A particle in a convex heptagon

The vertices are A(0, 0), B(4, 0), C(7, 1), D(7, 2), E(6, 3), F(3, 2) and G(1, 1). Bound the lowest eigenvalue λ of the continuum −∇² with hard walls.

Bounds are rounded outwards (lower ones down, upper ones up), and mean energies are rounded up. Gaps and errors come from the printed bounds.

Each side has a linear function d that vanishes on it, and a point's distance from it is d/|∇d|.

side | function | length | value at (5, 3/2) | length/distance
AB | d₁ = y | 4 | 3/2 | 8/3
BC | d₂ = 3y + 4 − x | √10 | 7/2 | 20/7
CD | d₃ = 7 − x | 1 | 2 | 1/2
DE | d₄ = 9 − x − y | √2 | 5/2 | 4/5
EF | d₅ = x + 3 − 3y | √10 | 7/2 | 20/7
FG | d₆ = x + 1 − 2y | √5 | 3 | 5/3
GA | d₇ = x − y | √2 | 7/2 | 4/7

The area is S = 12, the perimeter P = 16.389, and the last column adds up to Q = 11.919. As d₂ + d₅ = 7, the inradius is R ≤ 7/(√10 + √10) ≤ 1.107. With j = 2.4048255… the first zero of J₀, the classical inequalities for convex regions give:

name | inequality | bound
Hersch | λ ≥ (π/2R)² | 2.013
Makai | λ ≥ (πP/4S)² | 1.150
Faber–Krahn | λ ≥ πj²/S | 1.514
Pólya–Szegő | λ ≤ j²Q/2S | 2.873
Pólya | λ ≤ (πP/2S)² | 4.603

Next, |∇ψ|² = (11/56)(∂xψ − 2∂yψ)² + (1/21)(3∂xψ + ∂yψ)² + (1/24)(3∂xψ + 2∂yψ)². The longest chords in these directions are 1×(1, −2) (between F and B), (9/4)×(3, 1) (between A and (27/4, 9/4)) and (3/2)×(3, 2) (between E and (3/2, 0)). On a chord t×v, the squared derivative along v costs at least π²/t², so λ ≥ π²(11/56 + 16/1701 + 1/54) ≥ 2.214.

Barta's bound is the infimum of −∇²φ/φ for a positive φ. With φ = d₁^0.2 d₂^0.8 d₃^0.7 d₅^0.9 d₆^0.1 d₇^0.4 that ratio is

0.16/d₁² + 1.6/d₂² + 0.21/d₃² + 0.9/d₅² + 0.45/d₆² + 0.48/d₇² − 0.96/(d₁d₂) + 1.08/(d₁d₅) + 0.08/(d₁d₆) + 0.16/(d₁d₇) − 1.12/(d₂d₃) + 14.4/(d₂d₅) + 1.12/(d₂d₆) + 2.56/(d₂d₇) + 1.26/(d₃d₅) + 0.14/(d₃d₆) + 0.56/(d₃d₇) − 1.26/(d₅d₆) − 2.88/(d₅d₇) − 0.24/(d₆d₇).

Exact Bernstein coefficients on 20 triangles show it to be at least 1.71. At (4.7, 1.5), where d = (1.5, 3.8, 2.3, 2.8, 3.2, 2.7, 3.2), it is 1.718. This bound is below Hersch's.

Crouzeix–Raviart elements prove λ₂ ≥ 3.69, so Temple's bound is mean − variance/(3.69 − mean). The trial states are d₁d₂d₃d₄d₅d₆d₇ times a polynomial. The mean energy and variance below belong to the polynomial that is best for Temple, and Rayleigh's upper bound has its own.

degree | terms | mean | variance | Temple | Rayleigh | gap/Rayleigh | time
0 | 1 | 3.191 | 11.7 | no bound | 3.191 | – | 10 ms
1 | 3 | 2.807 | 6.93 | no bound | 2.784 | – | 10 ms
2 | 6 | 2.710 | 4.70 | no bound | 2.574 | – | 20 ms
4 | 15 | 2.734 | 2.92 | no bound | 2.509 | – | 30 ms
6 | 28 | 2.803 | 1.60 | 0.999 | 2.490 | 60% | 50 ms
8 | 45 | 2.8521 | 1.0465 | 1.603 | 2.4816 | 35% | 80 ms

Lehmann–Goerisch with 1036 quintic finite-element functions gives 2.474058 ≤ λ ≤ 2.474062. Measured from the latter, Temple's error at degree 8 is about 120 times Rayleigh's. At F, with 171.9°, ψ grows as r^1.05, but these polynomials as r².